A two-dimensional donor in a quarter disc: local-energy bounds

In effective atomic units, H = −½∇² − 1/r acts in the 2D continuum region r < 4, 0 < φ < π/2, with ψ = 0 at r = 4 and ψ = 0 on the flat part of the boundary. Bound E, the second level with the angular factor sin 2φ, from both sides. Levels are counted within that sector.

Bounds, including intermediate ones, are rounded outwards (lower ones down, upper ones up). Gaps and shortfalls come from the printed numbers.

Removing the wall at r = 4 lowers every level, to the Coulomb level n = 2 + 3/2 = 7/2, so E ≥ −1²/(2·3.5²) ≥ −0.04082. A share 0.19 of the kinetic energy holds −1/r above its level n = 5/2, −0.08/0.19. The other 0.81 sees the empty cavity, whose second level exceeds 2.214, so E ≥ 0.81·2.214 − 0.08/0.19 ≥ 1.372. The tangent 1/r ≤ (7/8)/r² + 2/7 turns the empty cavity's Bessel order 2 into 3/2. That function's second positive zero exceeds 7.725, so E ≥ 7.725²/32 − 2/7 ≥ 1.579.

The angular factor is an eigenfunction of the angular Laplacian with eigenvalue −4. Put r = 4x and write the radial function as r² f(x). On 0 < x < 1,
  Hf = [−x f″ − 5f′ − 8f]/(32x).
The boundary condition is f(1) = 0. Any such f with one simple node and a bounded local energy e = Hf/f is the second eigenfunction of H − e, with eigenvalue 0, so E lies between the extremes of e. The node is put at x = 7/12. For e to stay finite, f needs f′(0) = −(8/5)f(0) (the cusp), f″(1) = −5f′(1) and f″(7/12) = −(60/7)f′(7/12).

The simplest choice is f = 3287655 − 5260248x − 16567243x² + 45489292x³ − 37119888x⁴ + 10170432x⁵ = (1 − x)(7 − 12x)(469665 + 523341x − 1751392x² + 847536x³). Then e = (8603175 − 6031996x − 1695072x²)/(3757320 + 4186728x − 14011136x² + 6780288x³), which is least at x = 1 and greatest at x = 0, so 1.22 ≤ E ≤ 2.29.

Degree 8 allows:
  f = (1 − x)(7 − 12x)(245 + 273x − 561x² − 585x³ + 1043x⁴ − 377x⁵ + 12x⁶) = 1715 − 2744x − 6174x² + 9840x³ + 11684x⁴ − 29476x⁵ + 19763x⁶ − 4752x⁷ + 144x⁸,
  f′ = −2744 − 12348x + 29520x² + 46736x³ − 147380x⁴ + 118578x⁵ − 33264x⁶ + 1152x⁷,
  f″ = −12348 + 59040x + 140208x² − 589520x³ + 592890x⁴ − 199584x⁵ + 8064x⁶,
  32x·Hf = 96040x − 157248x² − 452608x³ + 1232948x⁴ − 949972x⁵ + 207800x⁶ + 24192x⁷ − 1152x⁸,
  e = (3430 + 3694x − 12018x² + 5081x³ + 466x⁴ − 24x⁵)/(1960 + 2184x − 4488x² − 4680x³ + 8344x⁴ − 3016x⁵ + 96x⁶).
Expand both polynomials in x^j(1 − x)^(6 − j):
j | numerator | denominator | ratio
0 | 3430 | 1960 | 1.750
1 | 24274 | 13944 | 1.741
2 | 57902 | 35832 | 1.616
3 | 62549 | 38408 | 1.629
4 | 31991 | 18616 | 1.718
5 | 7129 | 4360 | 1.635
6 | 629 | 400 | 1.573
The denominators are positive, so f has no other zero and e is a weighted mean of the ratios. Rows 6 and 0, rounded outwards, prove 1.572 ≤ E ≤ 1.750.

Degree 11 does better:
  f = (1 − x)(7 − 12x)(9310 + 10374x − 19050x² − 20744x³ + 15170x⁴ + 24162x⁵ − 10971x⁶ − 18723x⁷ + 15998x⁸ − 3576x⁹) = 65170 − 104272x − 218736x² + 341230x³ + 271726x⁴ − 368024x⁵ − 353835x⁶ + 367332x⁷ + 336071x⁸ − 553670x⁹ + 259920x¹⁰ − 42912x¹¹,
  f′ = −104272 − 437472x + 1023690x² + 1086904x³ − 1840120x⁴ − 2123010x⁵ + 2571324x⁶ + 2688568x⁷ − 4983030x⁸ + 2599200x⁹ − 472032x¹⁰,
  f″ = −437472 + 2047380x + 3260712x² − 7360480x³ − 10615050x⁴ + 15427944x⁵ + 18819976x⁶ − 39864240x⁷ + 23392800x⁸ − 4720320x⁹,
  32x·Hf = 3459008x − 5415942x² − 11425072x³ + 14387272x⁴ + 24174292x⁵ − 25453884x⁶ − 35201472x⁷ + 62090822x⁸ − 31959440x⁹ + 5001120x¹⁰ + 343296x¹¹,
  e = (247072 + 283771x − 469393x² − 732869x³ + 542193x⁴ + 909879x⁵ − 974193x⁶ + 231028x⁷ + 14304x⁸)/(148960 + 165984x − 304800x² − 331904x³ + 242720x⁴ + 386592x⁵ − 175536x⁶ − 299568x⁷ + 255968x⁸ − 57216x⁹).
Expand both polynomials in x^j(1 − x)^(9 − j):
j | numerator | denominator | ratio
0 | 247072 | 148960 | 1.6586
1 | 2507419 | 1506624 | 1.6643
2 | 10695367 | 6385632 | 1.6749
3 | 24681016 | 14694688 | 1.6796
4 | 33309974 | 19914560 | 1.6726
5 | 27194096 | 16341472 | 1.6641
6 | 13646342 | 8299696 | 1.6442
7 | 4179545 | 2551328 | 1.6382
8 | 715113 | 433680 | 1.6489
9 | 51792 | 31200 | 1.6600
Rows 7 and 3, rounded outwards, prove 1.6381 ≤ E ≤ 1.6796. Subdivision sharpens that to 1.6473 ≤ E ≤ 1.6726, with e least near x = 0.84.

The next level in the sector is Δ ≈ 1.93 higher. Polynomials that share a numerical solution's node, near x = 0.5847, are fitted to flatten e about its energy. Checked exactly, they give:
degree | lower | upper | gap/Δ | seconds
7 | 1.648 | 1.677 | 0.015 | 0.01
9 | 1.66128 | 1.66193 | 3.4e-4 | 0.02
11 | 1.661586 | 1.661612 | 1.3e-5 | 0.02
13 | 1.66159795 | 1.66159850 | 2.8e-7 | 0.04

At E ≈ 1.6616 the eigenfunction's series begins 1 − 1.6x − 3.36x² + 5.33x³ + 4.26x⁴ − 7.06x⁵, and f/65170 begins 1 − 1.6x − 3.36x² + 5.24x³ + 4.17x⁴ − 5.65x⁵. The printed f of degree 11 has ⟨r⟩ ≈ 2.208, against 2.205 for the eigenfunction (both uncertified). Its bounds are 0.013 Δ apart, while its mean energy is only 1.3e-5 Δ below E (from unrounded values). With the node held at 7/12, the fit of degree 13 gives only 1.646 ≤ E ≤ 1.674, a gap of 0.015 Δ. The comparison bounds fall short of the best upper bound by 0.88 Δ (free atom), 0.15 Δ (shared kinetic energy) and 0.043 Δ (inverse-square tangent).

Local-energy bounds on the same level as the outer wall moves:
outer wall's r | lower | upper
2.8 | 3.7338 | 3.7339
3.6 | 2.1207 | 2.1208
4 | 1.6615 | 1.6616
5.2 | 0.8826 | 0.8827